Ground-state bootstrap of a double well coupled to three harmonic modes

On the whole of ℝ⁴, with ħ = 1, H = 0.5p_x² + 0.5p_y² + p_z² + 0.5p_w² + V and
  V = 0.25(x² − 1)² + 0.25(y − x²)² + 0.25(z − x²/4)² + (w − z)².
Bound the ground energy E₀ on both sides.

Bounds, including derived ones, are rounded outwards (lower ones down, upper ones up). Widths and growth factors come from the printed numbers, and keep two significant digits.

Expanded, V = 0.515625x⁴ − 0.5x²y − 0.125x²z − 0.5x² + 0.25y² + 1.25z² − 2zw + w² + 0.25. The ground state is invariant under x → −x. The partial derivatives of V are
  V_x = 2.0625x³ − xy − 0.25xz − x
  V_y = −0.5x² + 0.5y
  V_z = −0.125x² + 2.5z − 2w
  V_w = −2z + 2w
Stationarity, ⟨[H, O]⟩ = 0, gives
  O = xp_x: ⟨p_x²⟩ = (33⟨x⁴⟩ − 16⟨x²y⟩ − 4⟨x²z⟩ − 16⟨x²⟩)/16
  O = yp_y: ⟨p_y²⟩ = −0.5⟨x²y⟩ + 0.5⟨y²⟩
  O = zp_z: ⟨p_z²⟩ = (−⟨x²z⟩ + 20⟨z²⟩ − 16⟨zw⟩)/16
  O = wp_w: ⟨p_w²⟩ = −2⟨zw⟩ + 2⟨w²⟩
  O = p_y: −0.5⟨x²⟩ + 0.5⟨y⟩ = 0
  O = p_z: −0.125⟨x²⟩ + 2.5⟨z⟩ − 2⟨w⟩ = 0
So E₀ = ⟨ε⟩, with ε = 1.546875x⁴ − 1.25x²y − 0.3125x²z − x² + 0.5y² + 2.5z² − 4zw + 2w² + 0.25.

Every state has ⟨O†O⟩ ≥ 0, and the ground state also has ⟨O†[H, O]⟩ ≥ 0, as O cannot lower its energy. For O = ∂_x + W, with a polynomial W, these are ⟨P⟩ ≥ 0 and ⟨N⟩ ≥ 0, where
  P = xV_x + W² − W_x, N = ½V_xx − 2WV_x + 0.5W_x² + 0.5W_y² + W_z² + 0.5W_w², and likewise in the other variables, with their own ⟨p²⟩ from above as the first term of P.

From below:
  O = ∂_x + 0.4x: P₁ = 2.0625x⁴ − x²y − 0.25x²z − 0.84x² − 0.4
  O = ∂_y + 0.67y − 0.67x²: P₂ = 0.4489x⁴ − 1.3978x²y + 0.9489y² − 0.67
  O = ∂_z + 0.97z − 0.61w − 0.09x²: P₃ = 0.0081x⁴ − 0.2371x²z + 0.1098x²w + 2.1909z² − 2.1834zw + 0.3721w² − 0.97
  O = ∂_w − 0.61z + w − 0.11x²: P₄ = 0.0121x⁴ + 0.1342x²z − 0.22x²w + 0.3721z² − 3.22zw + 3w² − 1
  ε − 0.5P₁ − 0.5P₂ − P₃ − 0.5P₄ = 0.277025x⁴ − 0.0511x²y − 0.0175x²z + 0.0002x²w − 0.58x² + 0.02555y² + 0.12305z² − 0.2066zw + 0.1279w² + 2.255
This equals 1.9 + vᵀGv, where the positive pivots of G's Gaussian elimination show that it is a sum of squares:
  v = (w, z, y, x², 1), G = [0.1279, −0.1033, 0, 0.0001, 0; −0.1033, 0.12305, 0, −0.00875, 0; 0, 0, 0.02555, −0.02555, 0; 0.0001, −0.00875, −0.02555, 0.277025, −0.29; 0, 0, 0, −0.29, 0.355], pivots ≈ 0.13, 0.040, 0.026, 0.25, 0.018
Hence E₀ ≥ 1.9.

Give weight 1 to x and weight 2 to y, z, w and each momentum. Both conditions, for all O up to a total weight, and stationarity, for products of two such O, form a semidefinite program in the moments. Its least and greatest ⟨H⟩ bound E₀, and its duals are checked exactly. The width between the bounds is relative to the zero-point energy, E₀ − min V ≈ 2.42.

constraints | free moments | lower | upper | width | seconds
⟨V⟩ with position moments only | 14 | 0 | none | — | 0.01
weight 2, without ⟨O†[H, O]⟩ ≥ 0 | 8 | 2.03 | none | — | 0.02
weight 2 (10 operators) | 8 | 2.03 | 2.80 | 0.32 | 0.03
weight 3 (18 operators) | 24 | 2.4155 | 2.515 | 0.041 | 0.07
weight 4 (54 operators) | 62 | 2.4234758 | 2.423526 | 2.1×10⁻⁵ | 1
weight 5 (90 operators) | 172 | 2.42348491 | 2.42348509 | 7.4×10⁻⁸ | 12

Trial states give E₀ ≤ 2.71 (Hartree product) and E₀ ≤ 2.42348571 (20 oscillator states a variable). The bootstrap's upper bound passes the first at weight 3.

With constraints left out at weight 4, each bound's distance from the opposite end of the best interval, [2.42348491, 2.42348509], grows by the factor in brackets:

restriction | lower | upper
momenta appear in no product | 2.404 (×2100) | 2.76 (×8200)
⟨O†[H, O]⟩ ≥ 0 only to weight 3, stationarity kept | 2.4216 (×200) | 2.512 (×2200)
⟨O†O⟩ only to weight 3 | 2.42293 (×60) | 2.4247 (×30)
no O of weight 4 acts on x | 2.4170 (×700) | 2.506 (×2000)
no O of weight 4 acts on z | 2.423434 (×5.5) | 2.42410 (×15)

The same constraints bound other means. The further columns are uncertified.

mean of | certified at weight 4 | a loose optimum at weight 2, without ⟨O†[H, O]⟩ ≥ 0 | Hartree product state
y | [0.54724, 0.54732] | 1.18 | 0.51
z | [0.13681, 0.13683] | 0.29 | 0.13
w | [0.13681, 0.13683] | 0.29 | 0.13
x² | [0.54724, 0.54732] | 1.18 | 0.51
y² | [1.07322, 1.07329] | 2.10 | 0.97
z² | [0.79252, 0.79254] | 0.86 | 0.46
w² | [0.74524, 0.74526] | 0.81 | 0.37
x²y² | [0.74076, 0.74089] | not fixed | 0.50
zw | [0.47321, 0.47322] | 0.54 | 0.016

The covariance of x² and y² is in [0.15332, 0.15359], so they are correlated. The variance of w is at least 0.726, so the dipole sum rule makes its polarizability at least 4 × 0.726² ≥ 2.108. The harmonic approximation min V + ½Σω, with min V ≈ 0 and ω ≈ 0.46, 0.56, 2.09, 2.60, gives 2.855, which is provably too high.